Fermions at fillings 1/5, 2/5 and 3/5 of the n = 1 Landau level, with dipolar repulsion

Spin-polarized fermions on the infinite plane are confined to the n = 1 Landau level, with ν particles per flux quantum. Lengths are in magnetic lengths. Parallel dipoles stand side by side in a frozen Gaussian transverse state with oscillator length 1. The net contact term is tuned to zero, and the rest falls as 1/r³. The pair potential is v(r) = (4/√π) ∫₀^∞ s² exp(−s²r²) ds/(1 + 2s²)^(3/2). The level's form factor is F = 1 − (1/2)x, with x = k². We bound ε, the least interaction energy per particle less the uniform mean field, in this projected model.

Bounds are rounded outwards: lower ones and their terms down, and upper ones (the trial states' energies) up. Gaps and percentages come from the printed numbers.

The guiding centres Rⱼ have a structure factor s = ⟨|Σⱼ exp(ik·Rⱼ)|²⟩/N ≥ 0, averaged over angles and without the mean density's peak. Write x = k² and [f] = ∫s f exp(−x/2) dx. A particle has on average aₘ = 2ν − 2(−1)ᵐ + [Lₘ] ≥ 0 partners of relative angular momentum m, with Laguerre's Lₘ(x). The statistics make aₘ = 0 for even m. Pairs of holes can't be negative in number either, so aₘ ≥ 8 − 4/ν for odd m. With U = (1 − (1/2)x)² v̂/(4π), ε = ε₀ + [U]/2, where ε₀ = −½∫U exp(−x/2) dx = −0.087388, rounded down. Since s ≥ 0, any W ≤ U has [W] ≤ [U]. A certificate is a W whose moment the constraints bound from below. Interval arithmetic proves each inequality for all x > 0.

Those are the pair constraints. For three-fermion operators O, ⟨O†O + OO†⟩ ≥ 0 gives matrix conditions on the same unknowns. T2 is for a pair with odd m and a hole with angular momentum j about it, up to some m + j. Its diagonal is aₘ/4 + [ψ] ≥ 1, where ψ = 2(i!/(i + l)!) xˡ Lᵢ⁽ˡ⁾(x)² exp(−x/2), i = min(m, j) and l = |m − j|. T1 is for three particles, up to some total angular momentum, and starts with 3a₁ + a₃ ≥ 16 − 16/(3ν).

ν = 1/5.
W = 0.0405L₀ + 0.0115L₁ + 0.0273L₂ + 0.007L₃ = 0.0863 − 0.0871x + 0.0483x²/2 − 0.007x³/6 ≤ U

x | 0.5 | 1 | 1.8 | 4 | 7.6 | 10 | 15
U | 0.1020 | 0.0343 | 0.0010 | 0.0627 | 0.3081 | 0.5056 | 0.9514
W | 0.0486 | 0.0222 | 0.0010 | 0.0496 | 0.3071 | 0.4636 | 0.2761

So [W] = 0.0986 − 0.1726ν + 0.0115a₁ + 0.007a₃, and ε ≥ −0.087388 + 0.032040 = −0.055348.

ν = 2/5. Use T2 for m = 1 and j = 2, with ψ = x(2 − x)² exp(−x/2). The optimum with pair constraints alone violates it, with a₁/4 + [ψ] = 0.705.
W = 0.0219L₀ + 0.003525L₁ + 0.0179L₂ + 0.0021L₃ + 0.0117ψ = 0.045425 − 0.045625x + 0.0242x²/2 − 0.0021x³/6 + 0.0117ψ ≤ U

x | 0.5 | 1 | 1.9 | 4 | 6.5 | 12.4
U | 0.1020 | 0.0343 | 0.0002 | 0.0627 | 0.2242 | 0.7156
W | 0.0358 | 0.0186 | 0.0001 | 0.0595 | 0.2237 | 0.7047

So [W] ≥ 0.04424 + 0.0019a₃ + 0.0117(a₁/4 + [ψ] − 1) + 0.0002(3a₁ + a₃ − 8/3), and ε ≥ −0.08739 + 0.02212 = −0.06527.

ν = 3/5. Use T2 for m = 1 and j = 2, with ψ = x(2 − x)² exp(−x/2). The optimum with pair constraints alone violates it, with a₁/4 + [ψ] = 0.804.
W = 0.0219L₀ + 0.003525L₁ + 0.0179L₂ + 0.0021L₃ + 0.0117ψ = 0.045425 − 0.045625x + 0.0242x²/2 − 0.0021x³/6 + 0.0117ψ ≤ U

x | 0.5 | 1 | 1.9 | 4 | 6.5 | 12.4
U | 0.1020 | 0.0343 | 0.0002 | 0.0627 | 0.2242 | 0.7156
W | 0.0358 | 0.0186 | 0.0001 | 0.0595 | 0.2237 | 0.7047

So [W] ≥ 0.029495 + 0.0019(a₃ − 4/3) + 0.0117(a₁/4 + [ψ] − 1) + 0.0002(3a₁ + a₃ − 64/9), and ε ≥ −0.087388 + 0.014747 = −0.072641.

Upper bounds come from Hartree–Fock states. Uniform occupation gives νε₀, and each density wave adds its direct energy less its exchange.

State | ν = 1/5 | ν = 2/5 | ν = 3/5
uniform occupation | −0.01747 | −0.0349 | −0.05243
stripes | −0.03904 (period 5.2) | −0.0546 (period 4.9) | −0.06559 (period 4.9)
triangular Wigner crystal | −0.04589 | −0.0541 | −0.06523 (of holes)
triangular crystal of 2-particle bubbles | −0.03170 | −0.0560 | −0.06651 (of holes)
triangular crystal of 3-particle bubbles | – | −0.0507 | −0.06293 (of holes)

Optimized lower bounds follow, first from the pair constraints up to a given m, and last with one group of them left out.

Constraints | ν = 1/5 | ν = 2/5 | ν = 3/5 | Time
s ≥ 0 alone | −0.08739 | −0.0874 | −0.08739 | –
m ≤ 1 | −0.08739 | −0.0874 | −0.08739 | 0.02 s
m ≤ 3 | −0.05522 | −0.0668 | −0.07362 | 0.03 s
m ≤ 5 | −0.05095 | −0.0667 | −0.07357 | 0.05 s
m ≤ 7 | −0.05038 | −0.0666 | −0.07350 | 0.04 s
m ≤ 11 | −0.05037 | −0.0665 | −0.07342 | 0.06 s
m ≤ 15 | −0.05030 | −0.0665 | −0.07341 | 0.08 s
m ≤ 19 | −0.05023 | −0.0665 | −0.07340 | 0.1 s
pairs and T1 to 15 | −0.05023 | −0.0654 | −0.07273 | 0.2 s
pairs and T2 to 4 | −0.05023 | −0.0650 | −0.07245 | 0.1 s
pairs and T2 to 10 | −0.05009 | −0.0630 | −0.07107 | 0.6 s
pairs and T1 to 15 and T2 to 16 | −0.04963 | −0.0621 | −0.07047 | 1.4 s
m ≤ 19 without the statistics' zeros | −0.05029 | −0.0666 | −0.07349 | –
m ≤ 19 without aₘ ≥ 0 | −0.06178 | −0.0682 | −0.07340 | –
m ≤ 19 without hole pairs | – | – | −0.07452 | –

With gaps relative to the best trial state's gain over uniform occupation:
At ν = 1/5, −0.04963 ≤ ε ≤ −0.04589 (13%); T1 and T2 close 14% of the gap that pairs leave.
At ν = 2/5, −0.0621 ≤ ε ≤ −0.0560 (29%); T1 and T2 close 42% of the gap that pairs leave.
At ν = 3/5, −0.07047 ≤ ε ≤ −0.06651 (28%); T1 and T2 close 43% of the gap that pairs leave.

The first amplitudes at the relaxations' optima are uncertified, and 0 means under 0.0005.

m | 1 | 3 | 5 | 7
pseudopotential Vₘ | 0.0538 | 0.0328 | 0.0142 | 0.00813
ν = 1/5: aₘ with pair constraints | 0 | 0 | 0 | 0.83
with T1 and T2 | 0 | 0 | 0.25 | 1.39
in the best trial state | 0.01 | 0.17 | 0.71 | 1.38
ν = 2/5: aₘ with pair constraints | 0.64 | 0 | 5.15 | 1.72
with T1 and T2 | 1.02 | 0.25 | 2.98 | 1.80
in the best trial state | 1.14 | 0.86 | 1.68 | 2.07
ν = 3/5: aₘ with pair constraints | 1.76 | 1.33 | 4.77 | 2.48
with T1 and T2 | 2.01 | 1.50 | 3.32 | 2.53
in the best trial state | 2.09 | 1.91 | 2.45 | 2.71